Density-matrix conditions for a 10-site piece of the triangular lattice in the Hubbard model

The sites, with one orbital each, lie on a triangular grid:

 1   2   3   4       5
   6       7   8   9
            10

The 13 nearest-neighbour bonds are 1–2–3–4, 7–8–9, 1–6, 2–6, 3–7, 4–7, 4–8, 5–9, 7–10 and 8–10. The Hamiltonian is H = −Σ tᵢⱼhᵢⱼ + U Σ nᵢ↑nᵢ↓, where hᵢⱼ = Σσ (c†ᵢσ cⱼσ + h.c.) hops along a bond. The hopping tᵢⱼ is −0.5 on 7–10, and −1 on the other bonds, with U = 8.

We bound E₀, the lowest energy of this finite lattice model with six electrons and any spin, by minimizing ⟨H⟩ under conditions that every two-electron density matrix obeys. The dual solutions are verified in interval arithmetic.

Bounds are rounded outwards (lower ones down, upper ones up). Gaps, gains and their percentages come from the printed numbers, and those marked ≤ are rounded up.

The one-electron levels are −2.088, −1.560, −1.105, −1, −0.716, −0.347, 0.556, 1.219, 2.102 and 2.939, so six free electrons close a shell below a gap of 0.105. The best determinant found, with Sᶻ = 1, gives E₀ ≤ −6.835 and a Lanczos vector of spin 0 over 14,400 determinants gives E₀ ≤ −7.310, a correlation energy of 0.475.

Averaged over spin rotations and the symmetry (1↔6), the one- and two-electron density matrices have 1883 distinct entries, which fix ⟨H⟩ and are tied by ⟨Σnᵢ⟩ = 6 and ⟨c†c(Σnᵢ − 6)⟩ = 0. Condition D asks for ⟨A†A⟩ ≥ 0 for every combination A of products cc, which gives blocks of 55 singlet and 45 triplet pairs. Alone, it lets all 15 electron pairs take the ground state of two electrons with the one-body terms divided by 5. That energy is at least −0.7437 for a singlet and −0.7296 for a triplet, so E₀ ≥ 15×(−0.7437) = −11.1555. This puts 4.48 electrons in one orbital.

Q does the same for c†c†, and G for c†c less a constant, with 100 charge and 100 spin operators. T1 and T2 ask for ⟨A†A + AA†⟩ ≥ 0 with A made of ccc or of c†cc, in which three-electron terms cancel. Here their terms lie on at most two sites or on one of the 17 connected triples. Symmetry splits the blocks further.

conditions | largest block | seconds | E₀ ≥ | gap/correlation energy
DQ | 46 | 2.8 | −8.400 | 229%
DG | 82 | 5.0 | −7.622 | 66%
DQG | 82 | 5.9 | −7.574 | 56%
DQG + T1 | 104 | 7.4 | −7.535 | 47%
DQG + T2 terms within a bond | 82 | 5.1 | −7.573 | 55%
DQG + T2 terms on any two sites | 228 | 8.6 | −7.540 | 48%
DQG + T1 + T2 | 321 | 18 | −7.436 | 27%

The optima found violate the missing conditions by these lowest eigenvalues, for A with a unit vector of coefficients over distinct products of spin orbitals.

optimum | Q (singlet, triplet) | G (charge, spin) | T1 (spin ½, 3/2) | T2 (spin ½, 3/2)
D | −1.9, −1.9 | −4.7, −9.0 | −1.6, −1.1 | −5.5, −5.4
DQ | imposed | −0.39, −0.30 | −0.10, ≥ 0 | −0.32, −0.25
DG | −0.072, ≥ 0 | imposed | −0.063, ≥ 0 | −0.065, −0.012
DQG | imposed | imposed | −0.035, ≥ 0 | −0.052, −0.017
DQG + T1 | imposed | imposed | imposed | −0.039, −0.014

A most violated T2 operator at the DQG optimum has 2%, 62% and 36% of its weight on one, two and three sites. Of the 0.138 that T1 and T2 gain together, T1 alone brings 28% and T2 within bonds 1%. Taking one block out of DQG lowers its unrounded bound by 4.907 for D's singlets, 0.209 for G's spin block, 0.049 for Q's singlets, 0.030 for D's triplets and 0.029 for G's charge block, and by under 0.001 for Q's triplets. Some of the uncertified optimal moments compare with the symmetry-averaged trial state's as follows.

moment | DQ | DQG | all five | trial state
⟨n₁⟩ | 0.630 | 0.646 | 0.645 | 0.649
⟨n₂⟩ | 0.675 | 0.643 | 0.647 | 0.660
⟨n₃⟩ | 0.670 | 0.616 | 0.606 | 0.612
⟨n₄⟩ | 0.634 | 0.643 | 0.654 | 0.658
⟨n₅⟩ | 0.400 | 0.456 | 0.460 | 0.463
⟨n₁↑n₁↓⟩ | 0.0002 | 0.0003 | 0.0005 | 0.001
⟨n₂↑n₂↓⟩ | 0.004 | 0.008 | 0.010 | 0.011
⟨n₃↑n₃↓⟩ | 0.004 | 0.009 | 0.012 | 0.013
⟨n₄↑n₄↓⟩ | 0.001 | 0.003 | 0.005 | 0.005
⟨n₅↑n₅↓⟩ | 0.0002 | 0.001 | 0.001 | 0.001
⟨h₁₂⟩ | −0.566 | −0.571 | −0.587 | −0.602
⟨h₁₆⟩ | −0.739 | −0.733 | −0.704 | −0.702
⟨h₂₃⟩ | −1.091 | −0.791 | −0.785 | −0.752
⟨h₃₄⟩ | −0.558 | −0.601 | −0.643 | −0.650
⟨h₃₇⟩ | −0.689 | −0.628 | −0.602 | −0.563
⟨S₁·S₂⟩ | −0.010 | 0.053 | 0.047 | 0.055
⟨S₁·S₆⟩ | 0.050 | 0.053 | 0.071 | 0.074
⟨S₂·S₃⟩ | −0.434 | −0.186 | −0.188 | −0.205
⟨S₃·S₄⟩ | −0.047 | −0.001 | −0.002 | 0.011
natural occupation 2 | 1.766 | 1.435 | 1.438 | 1.483
natural occupation 3 | 1.000 | 1.012 | 0.998 | 1.000
natural occupation 4 | 1.000 | 0.981 | 0.997 | 0.995
natural occupation 5 | 0.144 | 0.423 | 0.425 | 0.468

As the electron number N varies, the first three rungs give these lower bounds.

N | best determinant | trial spin | E₀ ≤ | DQ | DG | DQG | last gap/correlation energy
2 | −3.64792 | 0 | −3.79311 | −3.79313 | −3.79313 | −3.79313 | ≤0.02%
3 | −4.752 | 1/2 | −4.863 | −5.150 | −4.941 | −4.930 | 60%
4 | −5.752 | 1 | −5.852 | −6.365 | −6.003 | −5.964 | 112%
5 | −6.469 | 1/2 | −6.776 | −7.456 | −6.980 | −6.928 | 50%
6 | −6.835 | 0 | −7.310 | −8.400 | −7.622 | −7.574 | 56%
7 | −6.386 | 1/2 | −7.120 | −8.968 | −7.846 | −7.739 | 84%
8 | −5.569 | 1 | −6.380 | −9.160 | −7.594 | −7.390 | 125%